Certified bond orders and spin correlations of an acyclic C₁₂H₁₄ hydrocarbon in the Pariser–Parr–Pople model

The molecule is C₁₂H₁₄, with the SMILES C=CC=C(C(=C)C=C)C(=C)C=C. Its 12 carbons, numbered in that order, have one π orbital each, and the 11 bonds are 1–2–3–4–5–6, 7–8, 9–10, 11–12, 4–9, 5–7 and 9–11. The Hamiltonian is H = −Σ tᵢⱼhᵢⱼ + U Σ nᵢ↑nᵢ↓ + Σ Vᵢⱼ(nᵢ − 1)(nⱼ − 1), where hᵢⱼ = Σσ (c†ᵢσ cⱼσ + h.c.) hops along a bond. The hopping tᵢⱼ is 2.2 eV on 2–3, 4–5, 4–9, 5–7 and 9–11, and 2.6 eV on the other bonds, with U = 11.26 eV. The geometry is idealized as flat, with bonds of 1.4 Å and 120° angles; 1–2–3–4, 2–3–4–9, 3–4–5–7, 3–4–9–10, 4–5–7–8 and 4–9–11–12 are trans. The last sum has each pair of atoms once. At r Å apart, Vᵢⱼ is Ohno's form U/√(1 + (Ur/14.4)²) rounded to 0.01 eV, which at the shortest distances gives 7.59 eV at 1.40 Å, 5.25 eV at 2.425 Å and 4.68 eV at 2.80 Å.

Consider the lowest state of this finite lattice model with 12 π electrons and total spin S = Sᶻ = 0, or the equal mixture if there are several. We bound its expectation values of 12 local operators X, such as h₇₈, n₁↑n₁↓ and S₇·S₈. A bond's order is ⟨hᵢⱼ⟩/2.

Bounds are rounded outwards (lower ones down, upper ones up, after a tiny safety margin that can shift even round values). Ratios and percentages come from the printed numbers.

The Hückel levels are ±5.239, ±3.923, ±3.551, ±2.276, ±1.723 and ±1.079 eV, so 12 free electrons close a shell below a gap of 2.158 eV. Atom by atom, the frontier orbitals are (0.44, 0.18, −0.43, −0.33, 0.17, 0.42, −0.07, −0.18, 0.17, 0.42, −0.07, −0.18) at −1.079 eV and (0.44, −0.18, −0.43, 0.33, 0.17, −0.42, 0.07, −0.18, 0.17, −0.42, 0.07, −0.18) at 1.079 eV. A Lanczos vector of spin 0 over 853,776 determinants shows that the lowest singlet has ⟨H⟩ ≤ −25.5480 eV, against −23.6276 eV for the best determinant found, a correlation energy of 1.9204 eV. So that singlet's ⟨X⟩ lies between the least and greatest values over all moments that obey its ceiling on ⟨H⟩, make ⟨A†B⟩ a positive semidefinite matrix, and have ⟨A†Z⟩ = 0 for Z = Σnᵢ − 12 and the total Sᶻ and S⁺. They are also invariant under spin rotations and particle–hole conjugation. A and B run over 1, cᵢσ, nᵢ, nᵢ↑nᵢ↓, cᵢ↑cᵢ↓ and the spins Sᵢ and the families below, together with adjoints, spin-rotated images and i ↔ j.

level | added | moments | ⟨H⟩ ≥ | room under the ceiling | room/correlation energy | seconds for all X
1 | nᵢ↓cᵢ↑ on the 12 atoms | 408 | −29.1218 | 3.5738 | 186% | 2.7
2 | c†ᵢσ cⱼσ′ and cᵢσ cⱼσ′ on the 11 bonds | 809 | −26.2691 | 0.7211 | 38% | 10
3 | Sᶻᵢcⱼ↑ + S⁻ᵢcⱼ↓ on the 11 bonds; nᵢcⱼ↑ on the 11 bonds | 1585 | −25.8624 | 0.3144 | 16% | 47
4 | stationarity conditions, ⟨[H, A†B]⟩ = 0, true of any eigenstate, for A and B of the form cᵢ↑ or nᵢ↓cᵢ↑ | 1717 | −25.8624 | 0.3144 | 16% | 74

Each end of each interval on ⟨X⟩ has its own verified certificate.

X | free electrons | level 1 | level 2 | level 3 | level 4 | trial state
h₁₂ | 1.797 | [−0.26, 2.01] | [1.00, 1.99] | [1.299, 1.938] | [1.299, 1.938] | 1.756
h₂₃ | 0.862 | [−0.81, 1.98] | [0.12, 1.50] | [0.308, 1.235] | [0.308, 1.235] | 0.692
h₃₄ | 1.576 | [−0.44, 2.01] | [0.85, 1.89] | [1.123, 1.807] | [1.123, 1.807] | 1.591
h₄₅ | 0.721 | [−0.82, 1.88] | [0.11, 1.39] | [0.251, 1.114] | [0.251, 1.114] | 0.616
h₄₉ | 0.721 | [−0.82, 1.87] | [0.10, 1.38] | [0.241, 1.105] | [0.241, 1.105] | 0.598
h₇₈ | 1.859 | [−0.07, 2.01] | [1.12, 1.99] | [1.408, 1.958] | [1.408, 1.958] | 1.791
h₇₈ − h₄₉ | 1.138 | [−1.16, 2.70] | [0.12, 1.73] | [0.548, 1.594] | [0.548, 1.594] | 1.193
n₁↑n₁↓ | 0.250 | [−0.01, 0.48] | [0.04, 0.30] | [0.081, 0.248] | [0.081, 0.248] | 0.163
n₅↑n₅↓ | 0.250 | [0.01, 0.47] | [0.08, 0.34] | [0.123, 0.278] | [0.123, 0.278] | 0.195
S₁·S₃ | 0.000 | [−0.72, 0.72] | [−0.23, 0.35] | [−0.137, 0.263] | [−0.137, 0.263] | 0.042
S₄·S₉ | −0.049 | [−0.69, 0.69] | [−0.38, 0.16] | [−0.237, 0.061] | [−0.237, 0.061] | −0.056
S₇·S₈ | −0.324 | [−0.75, 0.75] | [−0.63, −0.20] | [−0.569, −0.301] | [−0.569, −0.301] | −0.449

Level 2 proves that bond 7–8 has a higher order than 4–9. Level 3 proves that the interaction lowers ⟨n₁↑n₁↓⟩. No level proves that the interaction lowers ⟨S₇·S₈⟩, that the spins on atoms 1 and 3 are ferromagnetically correlated or that the interaction lowers ⟨n₅↑n₅↓⟩, as in the trial state. Subtracting level 4's intervals of h₇₈ and h₄₉ would give [0.303, 1.717], 1.35 times as wide as bounding the difference itself. Stationarity narrows no interval at these digits.

A worse trial state raises the ceiling. At level 3 the interval for h₄₉ then grows like this:

ceiling raised by | room | interval | width/√room
0 | 0.3144 | [0.241, 1.105] | 1.5
0.3 | 0.6144 | [0.067, 1.265] | 1.5
0.9 | 1.2144 | [−0.185, 1.477] | 1.5
5 | 5.3144 | [−1.129, 1.978] | 1.3

From the first row to the third, the width goes as the room to the power 0.48, near the ½ expected if the least energy at fixed ⟨X⟩ is quadratic in ⟨X⟩.